Conserved strings in an Ising–XXZ model on two triangles that share a side

Each site has a spin ½ with Pauli matrices X, Y, Z, and a string is a product of these. Find the lowest eigenvalue E₀, and the next, of
  (a) H = 3Z₁Z₂ + 3Z₁Z₃ + 3Z₂Z₃ + 3Z₂Z₄ + 3Z₃Z₄ + 4X₃X₄ + 4Y₃Y₄ + 4X₁X₂ + 4Y₁Y₂
  (b) H = −Z₁Z₂ − Z₁Z₃ − Z₂Z₃ − Z₂Z₄ − Z₃Z₄ + X₁X₂ + Y₁Y₂ + X₃X₄ + Y₃Y₄
  (c) H = 2Z₁Z₂ + 2Z₁Z₃ − 3Z₂Z₃ + 2Z₂Z₄ + 2Z₃Z₄ + 2X₂X₃ + 2Y₂Y₃
  (d) H = −4Z₁Z₂ − 4Z₁Z₃ − 2Z₂Z₃ − 4Z₂Z₄ − 2Z₃Z₄ + X₃X₄ + Y₃Y₄ + X₁X₂ + Y₁Y₂

Lower bounds are rounded down. Percentages come from the rounded numbers as printed.

(a) A sum Σ aP of mutually anticommuting strings squares to Σ a², so it is at least −√(Σ a²). Splitting the terms into such groups,
  4Y₁Y₂ + 3Z₁Z₃ ≥ −√(16 + 9) = −5
  3Z₂Z₃ + 4X₃X₄ ≥ −√(9 + 16) = −5
  3Z₂Z₄ + 4Y₃Y₄ ≥ −√(9 + 16) = −5
  4X₁X₂ + 3Z₁Z₂ + 3Z₃Z₄ ≥ −10 (term by term)
and E₀ ≥ −25.

The independent strings q₁ = Z₁Z₂, q₂ = Z₃Z₄ and q₃ = X₁X₂X₃X₄ commute with each other and with every term, so each can be set to ±1. Since Z₂Z₃ = q₁·Z₁Z₃, Z₂Z₄ = q₁q₂·Z₁Z₃, Y₃Y₄ = −q₂·X₃X₄, X₁X₂ = q₃·X₃X₄, Y₁Y₂ = −q₁q₃·X₃X₄, Z₁Z₂ = q₁, Z₃Z₄ = q₂,
  H = 3q₁ + 3q₂ + (3 + 3q₁ + 3q₁q₂)Z₁Z₃ + (4 − 4q₂ + 4q₃ − 4q₁q₃)X₃X₄.
Here Z₁Z₃ and X₃X₄ anticommute. In a sector their sum is traceless, and gives a square root with either sign.

Each row is a sector. Its lowest level is the constant, if any, minus the length of each vector of coefficients.
q₁ q₂ q₃ | constant | coefficients of Z₁Z₃, X₃X₄ | lowest level
+ + + | 6 | (9, 0) | −3
+ + − | 6 | (9, 0) | −3
+ − + | 0 | (3, 8) | −√73 ≈ −8.544
+ − − | 0 | (3, 8) | −√73 ≈ −8.544
− + + | 0 | (−3, 8) | −√73 ≈ −8.544
− + − | 0 | (−3, −8) | −√73 ≈ −8.544
− − + | −6 | (3, 16) | −6 − √265 ≈ −22.279
− − − | −6 | (3, 0) | −9

Each choice of the q's and of the roots' signs holds one state. So E₀ = −6 − √265 ≈ −22.2788, with one state. The next level is −9, and the gap is −3 + √265 ≈ 13.2788. The first bound was 12% too low.

(b) Grouping the terms,
  Y₁Y₂ − Z₁Z₃ ≥ −√(1 + 1) = −√2
  −Z₂Z₃ + X₃X₄ ≥ −√(1 + 1) = −√2
  −Z₂Z₄ + Y₃Y₄ ≥ −√(1 + 1) = −√2
  X₁X₂ − Z₁Z₂ − Z₃Z₄ ≥ −3 (term by term)
and E₀ ≥ −3 − 3√2 ≥ −7.2427.

Since Z₂Z₃ = q₁·Z₁Z₃, Z₂Z₄ = q₁q₂·Z₁Z₃, Y₁Y₂ = −q₁·X₁X₂, X₃X₄ = q₃·X₁X₂, Y₃Y₄ = −q₂q₃·X₁X₂, Z₁Z₂ = q₁, Z₃Z₄ = q₂,
  H = −q₁ − q₂ + (−1 − q₁ − q₁q₂)Z₁Z₃ + (1 − q₁ + q₃ − q₂q₃)X₁X₂.
Here Z₁Z₃ and X₁X₂ anticommute. In a sector their sum is traceless, and gives a square root with either sign.

q₁ q₂ q₃ | constant | coefficients of Z₁Z₃, X₁X₂ | lowest level
+ + + | −2 | (−3, 0) | −5
+ + − | −2 | (−3, 0) | −5
+ − + | 0 | (−1, 2) | −√5 ≈ −2.236
+ − − | 0 | (−1, −2) | −√5 ≈ −2.236
− + + | 0 | (1, 2) | −√5 ≈ −2.236
− + − | 0 | (1, 2) | −√5 ≈ −2.236
− − + | 2 | (−1, 4) | 2 − √17 ≈ −2.123
− − − | 2 | (−1, 0) | 1

Each choice of the q's and of the roots' signs holds one state. So E₀ = −5, with two states. The next level is −√5, and the gap is 5 − √5 ≈ 2.7639. The first bound was 45% too low.

(c) Grouping the terms,
  2X₂X₃ + 2Z₁Z₃ ≥ −√(4 + 4) = −2√2
  2Y₂Y₃ + 2Z₂Z₄ ≥ −√(4 + 4) = −2√2
  2Z₁Z₂ − 3Z₂Z₃ + 2Z₃Z₄ ≥ −7 (term by term)
and E₀ ≥ −7 − 4√2 ≥ −12.6569.

The independent strings q₁ = Z₂Z₃ and q₂ = Z₁Z₄ commute with each other and with every term, so each can be set to ±1. Since Z₁Z₃ = q₁·Z₁Z₂, Z₂Z₄ = q₂·Z₁Z₂, Z₃Z₄ = q₁q₂·Z₁Z₂, Y₂Y₃ = −q₁·X₂X₃, Z₂Z₃ = q₁,
  H = −3q₁ + (2 + 2q₁ + 2q₂ + 2q₁q₂)Z₁Z₂ + (2 − 2q₁)X₂X₃.
Here Z₁Z₂ and X₂X₃ anticommute. In a sector their sum is traceless, and gives a square root with either sign.

q₁ q₂ | constant | coefficients of Z₁Z₂, X₂X₃ | lowest level
+ + | −3 | (8, 0) | −11
+ − | −3 | (0, 0) | −3
− + | 3 | (0, 4) | −1
− − | 3 | (0, 4) | −1

Each choice of the q's and of the roots' signs holds two states. So E₀ = −11, with two states. The next level is −3, and the gap is 8. The first bound was 15% too low.

(d) Grouping the terms,
  Y₁Y₂ − 4Z₁Z₃ ≥ −√(1 + 16) = −√17
  −2Z₂Z₃ + Y₃Y₄ ≥ −√(4 + 1) = −√5
  X₃X₄ − 4Z₂Z₄ ≥ −√(1 + 16) = −√17
  X₁X₂ − 4Z₁Z₂ − 2Z₃Z₄ ≥ −7 (term by term)
and E₀ ≥ −7 − √5 − 2√17 ≥ −17.4823.

The independent strings q₁ = Z₁Z₂, q₂ = Z₃Z₄ and q₃ = X₁X₂X₃X₄ commute with each other and with every term, so each can be set to ±1. Since Z₂Z₃ = q₁·Z₁Z₃, Z₂Z₄ = q₁q₂·Z₁Z₃, Y₃Y₄ = −q₂·X₃X₄, X₁X₂ = q₃·X₃X₄, Y₁Y₂ = −q₁q₃·X₃X₄, Z₁Z₂ = q₁, Z₃Z₄ = q₂,
  H = −4q₁ − 2q₂ + (−4 − 2q₁ − 4q₁q₂)Z₁Z₃ + (1 − q₂ + q₃ − q₁q₃)X₃X₄.
Here Z₁Z₃ and X₃X₄ anticommute. In a sector their sum is traceless, and gives a square root with either sign.

q₁ q₂ q₃ | constant | coefficients of Z₁Z₃, X₃X₄ | lowest level
+ + + | −6 | (−10, 0) | −16
+ + − | −6 | (−10, 0) | −16
+ − + | −2 | (−2, 2) | −2 − 2√2 ≈ −4.828
+ − − | −2 | (−2, 2) | −2 − 2√2 ≈ −4.828
− + + | 2 | (2, 2) | 2 − 2√2 ≈ −0.828
− + − | 2 | (2, −2) | 2 − 2√2 ≈ −0.828
− − + | 6 | (−6, 4) | 6 − 2√13 ≈ −1.211
− − − | 6 | (−6, 0) | 0

Each choice of the q's and of the roots' signs holds one state. So E₀ = −16, with two states. The next level is −2 − 2√2, and the gap is 14 − 2√2 ≈ 11.1716. The first bound was 9.3% too low.